A Landau-level droplet of ten bosons at L = 19 with Gaussian repulsion: bounds from smaller clusters

Ten bosons in the plane are restricted to one Landau level, with orbitals of angular momentum 0, 1, 2, … and total angular momentum L = 19, which leaves 423 states. A pair of relative angular momentum m (even) has the energy V_m = (9/10)^m, as for a Gaussian potential in the lowest level. Bound the least interaction energy E.

Bounds are rounded outwards (lower ones down, upper ones up), the certificate's constant down, and the first term of each S(x) up. Gaps come from the printed numbers.

The energy is Σ V_m n_m, where n_m ≥ 0 is the mean number of pairs with that m, so conditions on the n_m bound it from below. The m of the 45 pairs sum to 10/2 times the part of L that isn't in the centre of mass, so Σ m n_m ≤ 10·19/2 = 95, a mean m ≤ 19/9. The optimum, on the convex hull of V_m, is n₂ = 42.5 and n₄ = 2.5, with V₂ = 0.81 and V₄ = 0.6561, so E ≥ 42.5·0.81 + 2.5·0.6561 → 36.06.

The guiding-centre structure factor at wave number √x is a mean square. Averaged over directions, that says S(x) = 5 exp(x/2) + Σ n_m L_m(x) ≥ 0, with Laguerre's L_m. With the first term rounded up, that optimum has S(1.5) ≈ 10.59 + 42.5·(−0.875) + 2.5·(−0.289) ≈ −27.3. Imposing it at 19 points up to x = 5 gives 36.48, at n₀ ≈ 11.65, n₂ ≈ 19.19 and n₄ ≈ 14.15 (rounded afterwards). The rounded certificate is V_m ≥ 0.979 − 0.078 m + 0.02 L_m(1.2) for m = 0, 2, …, 18, so E ≥ 45·0.979 − 0.078·95 − 0.02·9.12 ≥ 36.46. The unrounded certificate, which isn't printed, proves the stronger 36.48.

Clusters give another bound. Let e_k(M) be the least energy of k particles with angular momentum M. Any k of the ten have the same energy per pair as the whole, and a mean internal M ≤ 19(k − 1)/9, so the lower convex hull of e_k over all M ≤ 19 bounds that energy. Only M near the mean are listed, but the hull also takes in the others, bounded by diagonalization or by the hull for k − 1.
k = 3, mean M ≤ 38/9: for M = 0 to 9, e₃ ≥ 3, 3, 2.715, 2.5725, 2.4706, 2.3484, 2.2052, 2.1562, 2.0283, 1.8906. The one internal state at M = 3 has (3 V₀ + 9 V₂)/4. The hull rests on M = 3 and 6, so E ≥ (45/3)·[(16/27)·2.5725 + (11/27)·2.2052] ≥ 36.34.
k = 4, mean M ≤ 19/3: for M = 2 to 11, e₄ ≥ 5.62, 5.43, 5.24, 5.1221, 4.9162, 4.7583, 4.5919, 4.4695, 4.3241, 4.1853. The hull rests on M = 4 and 8, so E ≥ (45/6)·[(5/12)·5.24 + (7/12)·4.5919] ≥ 36.46.
k = 5, mean M ≤ 76/9: for M = 4 to 13, e₅ ≥ 9.05, 8.8125, 8.6293, 8.422, 8.1974, 8.011, 7.7983, 7.645, 7.4591, 7.2719. The hull rests on M = 8 and 10, so E ≥ (45/10)·[(7/9)·8.1974 + (2/9)·7.7983] ≥ 36.48.
k = 6, mean M ≤ 95/9: for M = 6 to 15, e₆ ≥ 13.29, 13.0924, 12.8107, 12.5566, 12.3121, 12.0856, 11.8278, 11.6659, 11.431, 11.1927. The hull rests on M = 10 and 12, so E ≥ (45/15)·[(13/18)·12.3121 + (5/18)·11.8278] ≥ 36.53.
k = 7, mean M ≤ 38/3: for M = 8 to 17, e₇ ≥ 18.4274, 18.121, 17.8143, 17.5415, 17.2448, 16.9805, 16.6819, 16.4747, 16.2161, 15.947. The hull rests on M = 12 and 14, so E ≥ (45/21)·[(2/3)·17.2448 + (1/3)·16.6819] ≥ 36.55.
k = 8, mean M ≤ 133/9: for M = 10 to 19, e₈ ≥ 24.329, 23.9808, 23.6605, 23.3416, 23.0015, 22.7015, 22.3592, 22.1305, 21.8317, 21.5169. The hull rests on M = 14 and 16, so E ≥ (45/28)·[(11/18)·23.0015 + (7/18)·22.3592] ≥ 36.56.

From above, the best single configuration, in the orbitals 1⁷ 4³ (exponents are occupations), has n₀, n₂, …, n₁₄ ≈ 17.88, 13.59, 12.23, 0.47, 0.82, 0, 0, 0 and, from all its unrounded n_m, E ≤ 37.53. Diagonalization gives 14.82, 13.27, 16.49, 0.40, 0.01, 4×10⁻⁵, 4×10⁻⁷, 0.00 and E ≤ 36.62.
bound | largest matrix | E ≥ | gap/36.62 | time
pairs | 1 | 36.06 | 1.5% | –
pairs and S(x) | 1 | 36.48 | 0.38% | 3 ms
k = 3 | 12 | 36.34 | 0.76% | 10 ms
k = 4 | 27 | 36.46 | 0.44% | 10 ms
k = 5 | 57 | 36.48 | 0.38% | 10 ms
k = 6 | 110 | 36.53 | 0.25% | 20 ms
k = 7 | 201 | 36.55 | 0.19% | 30 ms
k = 8 | 352 | 36.56 | 0.16% | 70 ms

For L = 16 to 21, the best of these methods, rerun at each L, put E in [37.78, 37.81], [37.37, 37.42], [36.96, 36.99], [36.56, 36.62], [36.16, 36.19], [35.78, 35.91]. So it falls strictly on reaching L = 17, 18, 19, 20 and 21, where the lowest state can't be a centre-of-mass excitation.